Rotational levels of ⁸⁸Sr¹¹B up to J = 80

For the ⁴Σ⁻ state of ⁸⁸Sr¹¹B, with electron spin ignored, let ρ = r/(2.497 Å) > 0 be the scaled bond length and z = 1 − 1/ρ. At rotational quantum number J, in cm⁻¹,

H_J = 0.2763(−d²/dρ² + J(J + 1)/ρ²) + V, V = 148500z² − 99000z³ − 222000z⁴ + 97000z⁵ + 2700000z⁶.

The constant B = 0.2763 belongs to the reduced mass 9.784 u. V was fitted to CCSD(T)/def2-TZVPP energies from 2.15 to 2.99 Å (rms error 1 cm⁻¹ about its unrounded minimum) and made to keep a single well outside that range; the rounded numbers define H_J.

Bound the lowest eigenvalue E(J) for J ≤ 80, and the rotational constant B₀ = 0.2763⟨1/ρ²⟩ of the J = 0 state. All claims are about this model, not about experiment.

Bounds, including the coefficients of linear ones, the range of B₀'s percentage change and any figure marked "at least", are rounded outwards (lower ones down, upper ones up). Gaps and percentages come from the printed numbers.

By Sturm's theorem V ≥ 121780z² for all z < 1. The right side is Kratzer's potential, 121780/ρ² − 243560/ρ + 121780. Its 1/ρ² term joins the centrifugal one, leaving a Coulomb problem at any J. With g = 121780/0.2763 = 440752.805 and n = ½ + √(g + (J + ½)²),

E(J) ≥ 121780·(1 − g/n²).

At J = 0, n = 664.392352 and E ≥ 183.2; at J = 80, n = 669.254854 and E ≥ 1943.8. The curve 121000z², also under V and with its own g = 437929.786, gives a lower bound β on the next level when n is raised by 1.

Trial functions ρ^p exp(−bρ) have rational moments. For J = 0 take p = 731.5 and b = 730, so that (1463 − k)⟨zᵏ⁺¹⟩ = (3 − 2k)⟨zᵏ⟩ + k⟨zᵏ⁻¹⟩ and ⟨z⟩ = 0.00205, ⟨z²⟩ = 0.0006853971, ⟨z³⟩ = 2.338×10⁻⁶, ⟨z⁴⟩ = 1.404×10⁻⁶, ⟨z⁵⟩ = 1.60×10⁻⁹ and ⟨z⁶⟩ = 4.81×10⁻⁹. The kinetic energy is 0.2763·730²/1462 = 100.7115 and ⟨V⟩ = 101.7815 − 0.2315 − 0.3116 + 0.0002 + 0.0130. The sum ε, rounded up below, is an upper bound, and with the variance σ² Temple's lower bound is ε − σ²/(β − ε).

J | Kratzer's bound | p | b | ε | σ² | β | Temple's bound
0 | 183.2 | 731.5 | 730 | 201.964 | 18.3 | 546.7 | 201.910
20 | 298.9 | 732.1 | 730 | 317.523 | 18.5 | 661.8 | 317.469
40 | 633.7 | 729.7 | 726 | 652.165 | 19.3 | 995.1 | 652.108
60 | 1183.9 | 728.5 | 722 | 1202.881 | 19.9 | 1542.8 | 1202.821
80 | 1943.8 | 726.3 | 716 | 1964.710 | 20.9 | 2299.1 | 1964.647

At J = 80 the gap between the bounds, relative to the rotational energy 1763, is 1.2% with Kratzer's curve (200 ms) and 0.0036% with Temple's (60 ms, given β). Mixing in the powers ρ^(p−2) to ρ^(p+2) gives [1964.691537, 1964.691551], or 7.9×10⁻⁷% (3 ms, given β, p and b), and with ρ^(p−4) to ρ^(p+4) the gap is 5.7×10⁻⁸% (7 ms). Those nine functions give 201.947798 ≤ E(0) ≤ 201.947799, 317.507035 ≤ E(20) ≤ 317.507036, 652.148507 ≤ E(40) ≤ 652.148508, 1202.863159 ≤ E(60) ≤ 1202.863160 and 1964.691548 ≤ E(80) ≤ 1964.691549.

H_J is linear in λ = J(J + 1), so E is a minimum of linear functions and concave in λ. It lies above the chord from λ = 0 to 6480, and below the line given by the J = 0 trial function, whose ⟨1/ρ²⟩ is 1460²/(1463·1462). For all 81 values of J at once,

201.947 + 0.272028λ ≤ E(J) ≤ 201.964 + 0.275357λ.

At J = 40 (λ = 1640) this reads 648.07292 ≤ E ≤ 653.54948. The chord loses 4.1 there, against 18 for Kratzer's curve.

B₀ is the slope at λ = 0, so it lies between the slopes of the chords on either side. The operator is just as well defined for the unphysical λ = ±¼. Thirteen functions give E ≥ 201.878958758 at λ = −¼, E ≤ 201.947798190 at 0 and E ≥ 202.016637556 at ¼, so 0.27535746 ≤ B₀ ≤ 0.27535773. Zero-point motion thus changes the rotational constant of ⁸⁸Sr¹¹B by −0.3412% to −0.3410%. Dunham's first-order estimate, with ω = 2√(0.2763·148500) and a₁ = −99000/148500 − 2, is B + 3B²(1 + a₁)/ω = 0.2753577891, too high by at least 5.9×10⁻⁸.

Concavity also makes the rigid rotor E(0) + B₀λ an upper bound. Its certified excess, beside the usual centrifugal estimate (0.2763²/148500)λ², is:

J | excess | estimate
20 | [0.09089, 0.09102] | 0.090685
40 | [1.38552, 1.38597] | 1.38268
60 | [6.89294, 6.89394] | 6.88648
80 | [21.5725, 21.5744] | 21.5867

At J = 80 the estimate is too high by at least 0.012.

Gaps and ratios use the printed bounds unless stated. Intermediate decimals and uncertified values are each rounded from full precision.